Zero-point energy of HAsF with the exact kinetic energy

In HAsF, let ρ₁ and ρ₂ be the vectors from the central As to H and F, in units of 1.539 and 1.762 Å, and θ the angle between them. Put uᵢ = 1/|ρᵢ|, zᵢ = 1 − uᵢ and d = cos θ + 0.072. With the commonest isotopes and the centre of mass removed, in cm⁻¹,

H = −7.062∇₁² − 0.2858∇₂² − (0.3082∇₁ + 0.2692∇₂)² + V₁ + V₂ + (7.062u₁² + 0.2858u₂²)(3100d² + 700d³) + W,
V₁ = 155000z₁² − 46000z₁³ + 20000z₁⁶,
V₂ = 307000z₂² − 447000z₂³ + 20000000z₂⁶,
W = 10000z₁z₂ + 5400z₁u₁d − 16000z₂u₁d.

The potential was fitted to B3LYP/def2-TZVPP gradients near equilibrium, except for the sixth powers, which were added to keep each Vᵢ above most of its quadratic term. The rounded numbers define H. Bound the lowest of its levels E₀ ≤ E₁ ≤ … with zero angular momentum. All claims are about this model, not about experiment.

Bounds, including any figure marked "at least", are rounded outwards (lower ones down, upper ones up), and the coefficients of inequalities in the safe direction. Gaps and percentages come from the printed bounds.

Three steps lead to a solvable operator below H. The term with the sum of gradients is the central As atom's kinetic energy, which is nonnegative and is dropped. By Sturm's theorem V₁ ≥ 126000z₁² and V₂ ≥ 247000z₂². And completing squares, 10000z₁z₂ ≥ −1900z₁² − 13200z₂², 5400z₁u₁d ≥ −3980z₁² − 260·7.062u₁²d² and −16000z₂u₁d ≥ −34900z₂² − 260·7.062u₁²d²; the bend on the other bond is lowered by the same 520d², to match.

At zero angular momentum ψ depends only on the lengths ρᵢ and on c = cos θ, and on ρ₁ρ₂ψ each −∇ᵢ² acts as −∂²/∂ρᵢ² + uᵢ²L², with L² = −∂_c(1 − c²)∂_c. What is left therefore separates, since both bonds see the same angular operator L² + 2580d² + 700d³. Its lowest levels λ are at least 49.84 and 149.8, as found in Legendre polynomials with the potential among high degrees replaced by its minimum.

Each bond is then a Kratzer problem k(−∂²/∂ρ² + λu²) + Dz², with levels D(1 − g/n²) for g = D/k and n = v + ½ + √(g + λ + ¼), v = 0, 1, …. For As–H, k = 7.062 and D = 126000 − 1900 − 3980 = 120120, so g ≈ 17009.3 and the lowest has n − √g ≈ 0.691892 and an energy of at least 1264.42. For As–F, k = 0.2858 and D = 247000 − 13200 − 34900 = 198900, so g ≈ 695941 and the lowest has n − √g ≈ 0.530021 and an energy of at least 252.49. Adding the two bonds' energies at the same λ, for quanta (v₁, v₂, angular), gives E₀ ≥ 1516.91 from (0, 0, 0), E₁ ≥ 1992 from (0, 1, 0), E₂ ≥ 2235.17 from (0, 0, 1) and E₃ ≥ 2465.38 from (0, 2, 0) (200 ms).

That bound on E₀ is 261 under the best upper bound below, or 15% of E₀. In the best trial state below (uncertified), the central atom's kinetic energy accounts for 44 of it, the lowered stretching curves for 128 and the cross terms for 78; the other 11 is gained by relaxing the state.

Now take ρ₁^147.6 exp(−147ρ₁) ρ₂^927.1 exp(−926ρ₂) (1 − cos θ)^29(1 + cos θ)^26 times a polynomial in ρ₁, ρ₂ and cos θ. All integrals are rational multiples of its norm (3.6 s). The Ritz energy ε is an upper bound, and with E₁ ≥ 1992 and the variance σ², Temple's lower bound is ε − σ²/(1992 − ε), provided that the denominator is positive.

degree | functions | ε | σ² | Temple's bound | gap/E₀
0 | 1 | 1792 | 12960 | 1726 | 3.7%
2 | 10 | 1778.5 | 1719 | 1770.3 | 0.46%
4 | 35 | 1777.81 | 80.05 | 1777.42 | 0.022%
6 | 84 | 1777.781 | 6.832 | 1777.748 | 0.0019%
8 | 165 | 1777.7790 | 0.6793 | 1777.7757 | 0.00019%
10 | 286 | 1777.77886 | 0.08181 | 1777.77847 | 2.2×10⁻⁵%

So 1777.77847 ≤ E₀ ≤ 1777.77886 for HAsF. The harmonic frequencies of this H are 2107.4, 824.6 and 659.3, and half their sum, 1795.65, is too high by at least 17. The best state has ⟨z₁⟩ = 0.0108, ⟨z₂⟩ = 0.00205 and ⟨d⟩ = −0.0040, uncertified.

Gaps and ratios use the printed bounds unless stated. Intermediate decimals and uncertified values are each rounded from full precision, but the half sum and the gain from relaxing use the printed ones. The final lower bound is the row of degree 10.